Density-matrix bounds for NSN⁺ as N1–S–N2 bends, (11e, 8o)

The model geometry is linear, with these bond lengths in Å: each N–S 1.50. From there the angle N1–S–N2 is set to θ = 90°, 105°, 120°, 135°, 150°, 165° and 180°. At each point H is the Coulomb Hamiltonian of 11 electrons in the 8 natural orbitals of a ²A₂ CASSCF/cc-pVDZ solution, with 9 inner orbitals (5 a₁, 1 b₁, 3 b₂) kept full. This finite model is defined by its integrals in double precision, and its lower bounds say nothing about the continuum.

Orbitals at 165° (C2v labels; main atomic weights):
1 (b₂): σ(N–S); N 2s 75%, N 2p 20%
2 (a₁): nonbonding; N 2s 66%, N 2p 23%
3 (a₁): in-plane π(N–S); S 3p 45%, N 2p 30%
4 (b₁): π(N–S); S 3p 62%, N 2p 37%
5 (b₂): nonbonding; N 2p 91%
6 (a₂): nonbonding π; N 2p 97%
7 (a₁): in-plane π*(N–S); N 2p 66%, S 3p 28%
8 (b₁): π*(N–S); N 2p 63%, S 3p 37%

E(θ) is H's lowest doublet eigenvalue, in millihartree (mEh) from −505.778 hartree. The correlation energy will mean its depth below Φ, the high-spin determinant of these orbitals with most weight in that state. How do the lower bounds hold up along this path, and what do they prove about its shape?

Energy bounds are rounded outwards (lower ones down, upper ones up). The gaps and percentages that follow come from the printed numbers.

⟨H⟩ is linear in the one- and two-electron density matrices (the moments), so its minimum under conditions that every state obeys is a lower bound, here certified in interval arithmetic. The minimizing moments are called the optimum. With annihilators a, occupations n = a†a and their total N, ⟨B†B⟩ ≥ 0 for any linear combination B of monomials aa (D), a†a† (Q) or a†a (G). For aaa (T1) or a†aa (T2), the three-electron terms cancel in ⟨B†B + BB†⟩ ≥ 0. With S_z = S = 1/2, the sum rules are ⟨X(N↑ − 6)⟩ = ⟨X(N↓ − 5)⟩ = ⟨XS₊⟩ = 0 for X = 1 or a†a.

Full CI gives the trial state Ψ (²A₂), which is numerically exact, so the gaps below are the lower bounds' own slack.
θ | natural occupations | weight of Φ | correlation energy | E ≤
90° | 2.00 1.99 1.99 1.90 1.74 1.00 0.27 0.12 | 0.80 | 176 | −186.98
105° | 2.00 1.99 1.99 1.88 1.54 1.00 0.47 0.13 | 0.69 | 207 | −163.51
120° | 2.00 1.99 1.98 1.88 1.47 0.99 0.55 0.14 | 0.66 | 212 | −151.50
135° | 1.99 1.99 1.97 1.90 1.74 0.99 0.29 0.13 | 0.78 | 181 | −158.29
150° | 1.99 1.99 1.97 1.91 1.82 0.99 0.21 0.12 | 0.82 | 166 | −158.46
165° | 1.99 1.99 1.97 1.91 1.87 0.99 0.16 0.11 | 0.85 | 154 | −153.99
180° | 1.99 1.99 1.97 1.91 1.89 0.99 0.14 0.11 | 0.86 | 147 | −149.02

Lower bounds, with each gap as a share of the correlation energy:
θ | DQ | DQG | DQG+T1 | DQG+T1+T2
90° | −913 (413%) | −203.15 (9.2%) | −197.84 (6.2%) | −189.05 (1.2%)
105° | −942 (376%) | −180.95 (8.4%) | −175.11 (5.6%) | −165.63 (1.0%)
120° | −1025 (412%) | −169.15 (8.3%) | −164.06 (5.9%) | −153.63 (1.0%)
135° | −990 (460%) | −178.7 (11%) | −173.21 (8.2%) | −160.81 (1.4%)
150° | −960 (483%) | −180.3 (13%) | −174.29 (9.5%) | −161.03 (1.5%)
165° | −927 (502%) | −177.0 (15%) | −170.42 (11%) | −156.60 (1.7%)
180° | −926 (529%) | −176.4 (19%) | −168.47 (13%) | −153.20 (2.8%)
mean seconds | 0.3 | 0.5 | 0.9 | 6.6

Next is the DQG optimum, uncertified. An eigenvalue is the least value of a condition's mean square over B with coefficients of norm 1 (– if above −10⁻⁵). At 120°, 135°, 150°, 165° and 180° another doublet is so close that the optimum may resemble a mixture of states.
θ | DQG gap | largest difference from Ψ's occupations | T1 eigenvalue | T2 eigenvalue | gap closed by T1
90° | 16.17 | 0.018 | −0.018 | −0.032 | 33%
105° | 17.44 | 0.018 | −0.024 | −0.038 | 33%
120° | 17.65 | 0.11 | −0.027 | −0.037 | 29%
135° | 20.41 | 0.096 | −0.023 | −0.029 | 27%
150° | 21.84 | 0.12 | −0.023 | −0.031 | 28%
165° | 23.01 | 0.18 | −0.025 | −0.034 | 29%
180° | 27.38 | 0.42 | −0.030 | −0.040 | 29%

At 165°, Ψ has the leading weights |22222100⟩ 0.845, |22220120⟩ 0.034, |22212101⟩ 0.031 (digits are occupations of that point's natural orbitals, in order). The DQG optimum violates T1, for example on orbitals 4 [π(N–S)], 6 [nonbonding π] and 8 [π*(N–S)]. For B = a₈↓a₆↓a₄↓ (braces are anticommutators), {B†, B} = n₄↓n₆↓n₈↓ + (1−n₄↓)(1−n₆↓)(1−n₈↓) = 1 − n₄↓ − n₆↓ − n₈↓ + n₄↓n₆↓ + n₄↓n₈↓ + n₆↓n₈↓ has the mean 0.001 in Ψ, but −0.022 in that optimum. Alone, this inequality gives E ≥ −176.2, closing 3.5% of the gap.

That optimum also violates T2, for example on orbitals 5 [nonbonding], 7 [in-plane π*(N–S)] and 8 [π*(N–S)]. For B = a†₈↑a₇↓a₅↓, {B†, B} = n₅↓n₇↓(1−n₈↑) + (1−n₅↓)(1−n₇↓)n₈↑ = n₈↑ + n₅↓n₇↓ − n₅↓n₈↑ − n₇↓n₈↑ has the mean 0.010 in Ψ, but −0.020 in that optimum. Alone, this inequality gives E ≥ −176.7, closing 1.3% of the gap.

At 180°, where the DQG gap is largest in mEh, Ψ has the leading weights |22222100⟩ 0.857, |22212101⟩ 0.032, |22220120⟩ 0.027. The DQG optimum violates T1, for example on orbitals 4 [π(N–S)], 6 [nonbonding π] and 8 [π*(N–S)]. For B = a₈↓a₆↓a₄↓, {B†, B} = n₄↓n₆↓n₈↓ + (1−n₄↓)(1−n₆↓)(1−n₈↓) = 1 − n₄↓ − n₆↓ − n₈↓ + n₄↓n₆↓ + n₄↓n₈↓ + n₆↓n₈↓ has the rounded mean 0.000 in Ψ, but −0.027 in that optimum. Alone, this inequality gives E ≥ −174.9, closing 5.5% of the gap.

That optimum also violates T2, for example on orbitals 5, 6 [nonbonding π] and 7 [π*(N–S)]. For B = a†₆↓a₇↑a₅↑, {B†, B} = n₅↑(1−n₆↓)n₇↑ + (1−n₅↑)n₆↓(1−n₇↑) = n₆↓ − n₅↑n₆↓ + n₅↑n₇↑ − n₆↓n₇↑ has the mean 0.016 in Ψ, but −0.021 in that optimum. Alone, this inequality gives E ≥ −176.1, closing 1.1% of the gap.

One point's lower bound and another's upper bound enclose E(180°) − E(90°), which the trial energies put at 37.96.
conditions | at least | at most | width over that
DQG | −176.4 − (−186.98) = 10.58 | −149.02 − (−203.15) = 54.13 | 115%
DQG+T1 | −168.47 − (−186.98) = 18.51 | −149.02 − (−197.84) = 48.82 | 80%
DQG+T1+T2 | −153.20 − (−186.98) = 33.78 | −149.02 − (−189.05) = 40.03 | 16%
DQG proves that 90° is the lowest of these points in this orbital space, whereas DQ cannot rule out 105°, 120°, 135°, 150°, 165° or 180°. That order need not hold for the real molecule.